Ising model on the ABC-stacked triangular lattice, with J₁, J₂, J₃, J₄, J₅ and h

The infinite ABC-stacked triangular lattice consists of the integer points (x, y, z) with x − y ≡ z mod 3, with metric R² = x² + xy + y² + 4z². Each site has a spin σ = ±1, and H = Σ J σᵢσⱼ − Σ h σᵢ, counting each pair once, with couplings labelled by symmetry class.

class | R² | example | pairs per site
1 | 3 | (0,0,0) to (1,1,0) | 3
2 | 5 | (0,0,0) to (1,0,1) | 3
3 | 8 | (0,0,0) to (0,2,1) | 3
4 | 9 | (0,0,0) to (3,0,0) | 3
5 | 11 | (0,0,0) to (2,1,1) | 6

Bound the ground-state energy per site, E₀, for (J₁, J₂, J₃, J₄, J₅, h) = (10, 3, 5, 2, −1, 60), (3, 1, 1, −1, 2, 25), (10, 4, 3, −1, −8, 34), (8, 4, −2, −5, 2, 75), (8, 5, 3, 2, 1, 103) and (10, 2, 2, 3, −3, 54).

With spatial averages M = ⟨σ⟩ and C = ⟨σᵢσⱼ⟩, the energy per site is E = 3J₁C₁ + 3J₂C₂ + 3J₃C₃ + 3J₄C₄ + 6J₅C₅ − hM. An inequality that holds in every state of a small cluster can be averaged over all the cluster's symmetry images. That makes it a linear constraint on these moments in any configuration, periodic or not. Below, a, b, c, … are the values on a cluster's sites, in order, and brackets give the classes of their pairs. Each step adds a constraint that the last optimum violates, and minimizes E again. The steps were picked from a wider search, with the final certificate known.

For (10, 3, 5, 2, −1, 60), E = −60M + 30C₁ + 9C₂ + 15C₃ + 6C₄ − 6C₅. Term by term, E ≥ −126 at the moments (M, C₁, C₂, C₃, C₄, C₅) = (1, −1, −1, −1, −1, 1).
On the pair a (0,0,0), b (1,1,0) [in class 1], L₁ = ⟨(1−a)(1−b)⟩ = 1 − 2M + C₁ ≥ 0. It was −2 at the last optimum; now linear programming gives E ≥ −66 at (1, 1, −1, −1, −1, 1).
On (0,0,0), (0,2,1) [in class 3], L₂ = ⟨(1−a)(1−b)⟩ = 1 − 2M + C₃ ≥ 0. It was −2, but (0, −1, −1, −1, −1, 1) still reaches −66.
On the triangle a (0,0,0), b (−1,2,0), c (2,1,1) [ab in class 1; ac, bc in 5], ⟨(a+b−c)²⟩ = 3 + 2C₁ − 4C₅ ≥ 1, as the sum is odd, so L₃ = 1 + C₁ − 2C₅ ≥ 0. It was −2; now E ≥ −60 at (0, −1, −1, −1, −1, 0).
On the rhombus a (2,−1,0), b (0,0,0), c (3,0,0), d (1,1,0) [ab, ac, ad, bd, cd in 1; bc in 4], ⟨(a+b+c+d−1)²⟩ = 5 − 8M + 10C₁ + 2C₄ ≥ 1, so L₄ = 2 − 4M + 5C₁ + C₄ ≥ 0. It was −4; now E ≥ −44 at (2/3, 1/3, −1, 1/3, −1, 2/3).
On the centred triangle a (0,0,0), b (3,0,0), c (1,1,0), d (0,3,0) [ac, bc, cd in 1; ab, ad, bd in 4], ⟨(a+b+c+d−1)²⟩ = 5 − 8M + 6C₁ + 6C₄ ≥ 1, so L₅ = 2 − 4M + 3C₁ + 3C₄ ≥ 0. It was −8/3; now E ≥ −42 at (1/2, 0, −1, 0, 0, 1/2).
On a (0,0,0), b (1,1,0), c (−1,2,0), d (1,0,1), e (0,2,1) [ab, ac, bc, de in 1; ad, bd, be, ce in 2; ae, cd in 3], ⟨(a+b+c+d+e−2)²⟩ = 9 − 20M + 8C₁ + 8C₂ + 4C₃ ≥ 1, so L₆ = 2 − 5M + 2C₁ + 2C₂ + C₃ ≥ 0. It was −5/2; now E ≥ −123/4 at (1/2, 0, 1/4, 0, 0, 1/2).
On the tetrahedron a (0,0,0), b (1,1,0), c (−1,2,0), d (0,−1,1) [ab, ac, bc in 1; ad in 2; bd, cd in 5], ⟨(a+b+c−d−1)²⟩ = 5 − 4M + 6C₁ − 2C₂ − 4C₅ ≥ 1, so L₇ = 2 − 2M + 3C₁ − C₂ − 2C₅ ≥ 0. It was −1/4; now E ≥ −92/3 at (1/3, −1/9, 1/9, −1/3, −1/9, 4/9).
The certificate is E + 92/3 = (31/3)L₂ + (8/3)L₃ + (11/4)L₄ + (13/12)L₅ + (14/3)L₆ + (1/3)L₇, in which no term is negative. From above, a search of periodic cells suggests σ = −1 only where 7x + 2y − z ≡ 0, 6 mod 18 (6-site cell). Per cell 10 of 18, 8 of 18, 12 of 18, 10 of 18 and 10 of 36 pairs are antiparallel, which matches the optimum, so E₀ = −92/3.
Relative to the ordering energy (a uniformly random configuration’s energy minus this one’s), 92/3, the gap went 311%, 115%, 115%, 96%, 43%, 37%, 0.27%, 0, and dropping one constraint reopens it to 43% (L₂), 4.3% (L₃), 11% (L₄), 9.2% (L₅), 37% (L₆) or 0.27% (L₇). For general couplings the multipliers are (2J₁ − 2J₂ + 15J₃ + 2J₄ + 2J₅ − h)/3 on L₂, (4J₁ + 5J₂ + 12J₃ + 4J₄ − 5J₅ − 2h)/3 on L₃, (7J₁ + 2J₂ + 12J₃ + J₄ + 7J₅ − 2h)/4 on L₄, (11J₄ + 2h − 7J₁ − 2J₂ − 12J₃ − 7J₅)/12 on L₅, (2J₂ + h − 2J₁ − 6J₃ − 2J₄ − 2J₅)/3 on L₆ and (2h − 4J₁ − 5J₂ − 12J₃ − 4J₄ − 4J₅)/3 on L₇. Varying h alone, the proof holds for 119/2 ≤ h ≤ 64.

For (3, 1, 1, −1, 2, 25), E = −25M + 9C₁ + 3C₂ + 3C₃ − 3C₄ + 12C₅. With L₁ to L₇, E ≥ −28 at (1, 1, 0, 1, 1, −1).
On (0,0,0), (2,1,1) [in class 5], L₈ = ⟨(1−a)(1−b)⟩ = 1 − 2M + C₅ ≥ 0. It was −2; now E ≥ −231/10 at (0, −3/5, 1/10, −1, 1, −1).
On the tetrahedron a (0,0,0), b (−2,1,0), c (1,0,1), d (0,2,1) [ab, cd in 1; ac in 2; ad in 3; bc, bd in 5], ⟨(a+b+c+d−1)²⟩ = 5 − 8M + 4C₁ + 2C₂ + 2C₃ + 4C₅ ≥ 1, so L₉ = 2 − 4M + 2C₁ + C₂ + C₃ + 2C₅ ≥ 0. It was −21/10; now E ≥ −84/5 at (0, −3/5, 1/5, 1, 1, −1).
On (0,0,0), (0,3,0), (1,0,1) [ac in 2; ab in 4; bc in 5], (b+c−a)² ≥ 1 gives L₁₀ = 1 − C₂ − C₄ + C₅ ≥ 0. It was −6/5; now E ≥ −49/3 at (1/3, −1/3, −1/3, 1, 1, −1/3).
On (0,0,0), (3,0,0), (0,2,1) [ac in 3; ab in 4; bc in 5], (b+c−a)² ≥ 1 gives L₁₁ = 1 − C₃ − C₄ + C₅ ≥ 0. It was −4/3; now E ≥ −15 at (3/7, −1/7, 1/7, 1/7, 5/7, −1/7).
On a (2,−1,0), b (0,0,0), c (1,1,0), d (2,1,1), e (0,2,1) [ab, ac, bc, de in 1; cd, ce in 2; ad, be in 3; ae, bd in 5], ⟨(a+b+c+d+e−2)²⟩ = 9 − 20M + 8C₁ + 4C₂ + 4C₃ + 4C₅ ≥ 1, so L₁₂ = 2 − 5M + 2C₁ + C₂ + C₃ + C₅ ≥ 0. It was −2/7; now E ≥ −43/3 at (1/3, −2/9, 2/9, 2/9, 4/9, −1/3).
The certificate is E + 43/3 = (7/3)L₈ + (13/6)L₉ + (3/2)L₁₀ + (3/2)L₁₁ + (7/3)L₁₂. Take σ = −1 only where 2x + z ≡ 0, 2 mod 6 (6-site cell). Per cell 6 of 18, 12 of 18, 12 of 18, 0 of 18 and 24 of 36 pairs are antiparallel, and the moments are (1/3, 1/3, −1/3, −1/3, 1, −1/3), so E₀ = −43/3.
Relative to the ordering energy, 43/3, the gap went 95%, 61%, 17%, 14%, 4.7%, 0, and dropping one constraint reopens it to 23% (L₈), 15% (L₉), 14% (L₁₀), 14% (L₁₁) or 4.7% (L₁₂). The simpler choice of σ = −1 only where y ≡ 0 mod 3 (3-site cell) has moments (1/3, −1/3, 1/9, 1/9, 1, 1/9), so the certificate's nonzero terms are L₈ = 4/9 and L₉ = 4/9, and it lies (7/3)·(4/9) + (13/6)·(4/9) = 2 above the lower bound.

For (10, 4, 3, −1, −8, 34), E = −34M + 30C₁ + 12C₂ + 9C₃ − 3C₄ − 48C₅. With L₁ to L₁₂, E ≥ −142/3 at (1/3, 1, −1, −1/3, 1, 1).
On (0,0,0), (1,0,1) [in class 2], L₁₃ = ⟨(1−a)(1−b)⟩ = 1 − 2M + C₂ ≥ 0. It was −2/3; now E ≥ −45 at (0, 1/2, −1, −1, 1, 3/4).
On the sites of L₁₀, (a−b+c)² ≥ 1 gives L₁₄ = 1 + C₂ − C₄ − C₅ ≥ 0. It was −7/4; now E ≥ −204/5 at (3/5, 1/5, 1/5, 1/5, 3/5, 3/5).
On the octahedron a (0,0,0), b (1,1,0), c (−1,2,0), d (1,0,1), e (−1,1,1), f (0,2,1) [ab, ac, bc, de, df, ef in 1; ad, ae, bd, bf, ce, cf in 2; af, be, cd in 3], ⟨(a+b+c+d+e+f−3)²⟩ = 15 − 36M + 12C₁ + 12C₂ + 6C₃ ≥ 1, so L₁₅ = 7 − 18M + 6C₁ + 6C₂ + 3C₃ ≥ 0. It was −4/5; now E ≥ −121/3 at (1/3, 1/3, −1/3, −1/3, 0, 2/3).
On a (0,0,0), b (−1,2,0), c (0,3,0), d (1,0,1), e (−1,1,1), f (2,1,1) [ab, bc, de, df in 1; ad, ae, be in 2; bd, cf in 3; ac, ef in 4; af, bf, cd, ce in 5], ⟨(a+b−c+d+e−f−1)²⟩ = 7 − 4M + 6C₂ + 4C₃ − 4C₄ − 8C₅ ≥ 1, so L₁₆ = 3 − 2M + 3C₂ + 2C₃ − 2C₄ − 4C₅ ≥ 0. It was −2; now E ≥ −116/3 at (2/3, 1/3, 1/3, 1/3, 1/3, 2/3).
The certificate is E + 116/3 = 2L₁ + (5/2)L₂ + 21L₃ + (1/2)L₁₃ + (7/6)L₁₅ + (3/2)L₁₆. Take σ = −1 only where 7x + 2y − z ≡ 0 mod 18 (6-site cell). Per cell 6 of 18, 6 of 18, 6 of 18, 6 of 18 and 6 of 36 pairs are antiparallel, which matches the optimum, so E₀ = −116/3.
Relative to the ordering energy, 116/3, the gap went 22%, 16%, 5.5%, 4.3%, 0, and dropping one constraint reopens it to 8.6% (L₂), 37% (L₃), 0.86% (L₁₃), 2.4% (L₁₅) or 4.3% (L₁₆). Dropping just L₁ costs nothing. As M = 2/3 − (1/2)L₁ − (1/4)L₂ − (1/2)L₁₃ + (1/12)L₁₅, any configuration within ε of E₀ has 2/3 − ε ≤ M ≤ 2/3 + (1/14)ε.

For (8, 4, −2, −5, 2, 75), E = −75M + 24C₁ + 12C₂ − 6C₃ − 15C₄ + 12C₅. With L₁ to L₁₆, E ≥ −51 at (2/3, 1/3, 1/3, 1/3, 1, 1/3).
The certificate is E + 51 = (39/2)L₁ + (15/4)L₈ + (33/4)L₁₁ + (15/2)L₁₃ + (3/4)L₁₅ + (27/4)(1 − C₄). Take σ = −1 only where 2x + z ≡ 0 mod 6 (6-site cell). Per cell 6 of 18, 6 of 18, 6 of 18, 0 of 18 and 12 of 36 pairs are antiparallel, which matches the optimum, so E₀ = −51.
Relative to the ordering energy, 51, dropping one constraint reopens the gap to 6.4% (L₁), 22% (L₁₁), 0.65% (L₁₃) or 1.2% (L₁₅). Dropping just L₈ costs nothing. For general couplings the multipliers are (h − 6J₂ − 6J₃ − 12J₅)/2 on L₁, (6J₃ + 12J₅ + h − 6J₁ − 6J₂)/4 on L₈, (6J₁ + 6J₂ − 6J₃ + 12J₅ − h)/4 on L₁₁, (h − 6J₁ − 6J₃ − 12J₅)/2 on L₁₃, (6J₁ + 6J₂ + 6J₃ + 12J₅ − h)/12 on L₁₅ and (6J₃ + h − 6J₁ − 6J₂ − 12J₄ − 12J₅)/4 on (1 − C₄). Varying J₃ alone, the proof holds for −7/2 ≤ J₃ ≤ 1/2. Below −7/2 the structure is beaten by σ = +1 everywhere, with moments (1, 1, 1, 1, 1, 1).

For (8, 5, 3, 2, 1, 103), E = −103M + 24C₁ + 15C₂ + 9C₃ + 6C₄ + 6C₅. With L₁ to L₁₆, E ≥ −154/3 at (2/3, 1/3, 1/3, 1/3, −1/9, 1/3).
On (0,0,0), (3,0,0) [in class 4], L₁₇ = ⟨(1−a)(1−b)⟩ = 1 − 2M + C₄ ≥ 0. It was −4/9; now E ≥ −146/3 at (2/3, 1/3, 1/3, 1/3, 1/3, 1/3).
On a (0,0,0), b (1,1,0), c (−1,2,0), d (0,3,0), e (1,0,1), f (−1,1,1), g (2,1,1), k (0,2,1), add these lines, whose means follow the arrows:
  −5(a + b + c + d + e + f + g + k) → −40M
  ab + ac + bc + bd + cd + ef + eg + ek + fk + gk → 10C₁
  ae + af + be + bg + bk + cf + ck + dk → 8C₂
  ak + bf + ce + dg → 4C₃
  ad + fg → 2C₄
  ag + cg + de + df → 4C₅
Over 2⁸ states the least sum is −16, so L₁₈ = 8 − 20M + 5C₁ + 4C₂ + 2C₃ + C₄ + 2C₅ ≥ 0. It was −2/3; now E ≥ −189/4 at (3/4, 1/2, 1/2, 1/2, 1/2, 1/2).
The certificate is E + 189/4 = (107/8)L₁ + (19/4)L₂ + (7/4)L₈ + (13/2)L₁₃ + (31/8)L₁₇ + (17/8)L₁₈. Take σ = −1 only at (0,0,0), with periods (4,−2,0), (2,2,0), (2,0,2) (8-site cell). Per cell 6 of 24, 6 of 24, 6 of 24, 6 of 24 and 12 of 48 pairs are antiparallel, which matches the optimum, so E₀ = −189/4.
Relative to the ordering energy, 189/4, the gap went 8.6%, 3.0%, 0, and dropping one constraint reopens it to 3.3% (L₁), 4.6% (L₂), 1.2% (L₈), 2.8% (L₁₃), 8.2% (L₁₇) or 3.0% (L₁₈). As C₅ = 1/2 − (5/4)L₁ − (1/2)L₂ + (1/2)L₈ − L₁₃ − (1/4)L₁₇ + (1/4)L₁₈, any configuration within ε of E₀ has 1/2 − (2/13)ε ≤ C₅ ≤ 1/2 + (2/7)ε.

For (10, 2, 2, 3, −3, 54), E = −54M + 30C₁ + 6C₂ + 6C₃ + 9C₄ − 18C₅. With L₁ to L₁₈, E ≥ −295/9 at (4/9, 1/27, 5/27, −1/9, −1/9, 14/27).
On a (0,1,−1), b (2,−1,0), c (0,0,0), d (−2,1,0), e (1,1,0), f (−1,2,0), g (0,3,0), k (1,0,1), l (−1,1,1), m (0,2,1), add:
  −(k + l + m) − 5(b + d + g) − 10(a + c + e + f) → −58M
  4(ce + cf + ef) + 2(bc + be + cd + df + eg + fg) + kl + km + lm → 27C₁
  4(ac + ae + af) + bk + dl + gm → 15C₂
  2(ab + ad + ag) → 6C₃
  2(bf + cg + de) → 6C₄
  −(bl + bm + dk + dm + gk + gl) → −6C₅
Over 2¹⁰ states the least sum is −26, so L₁₉ = 26 − 58M + 27C₁ + 15C₂ + 6C₃ + 6C₄ − 6C₅ ≥ 0. It was −4/9; now E ≥ −813/25 at (11/25, 1/25, 1/5, −3/25, −3/25, 13/25).
The certificate is E + 813/25 = (63/25)L₂ + (114/25)L₃ + (14/25)L₅ + (27/10)L₇ + (96/25)L₁₇ + (29/50)L₁₉. Take σ = −1 only at (0,0,0), (−2,1,0), (2,2,0), (1,4,0), (1,0,1), (2,1,1), (4,3,1), with periods (5,0,−1), (5,−5,1), (0,5,1) (25-site cell). Per cell 36 of 75, 30 of 75, 42 of 75, 42 of 75 and 36 of 150 pairs are antiparallel, which matches the optimum, so E₀ = −813/25.
Relative to the ordering energy, 813/25, the gap went 0.79%, 0, and dropping one constraint reopens it to 2.7% (L₂), 2.9% (L₃), 0.78% (L₅), 3.3% (L₇), 5.2% (L₁₇) or 0.79% (L₁₉). The simpler choice of σ = −1 only where 7x + 2y − z ≡ 0, 6 mod 18 (6-site cell) has moments (1/3, −1/9, 1/9, −1/3, −1/9, 4/9), so the certificate's nonzero term is L₁₇ = 2/9, and it lies (96/25)·(2/9) = 64/75 above the lower bound.

The searches whose results were kept took 2 s.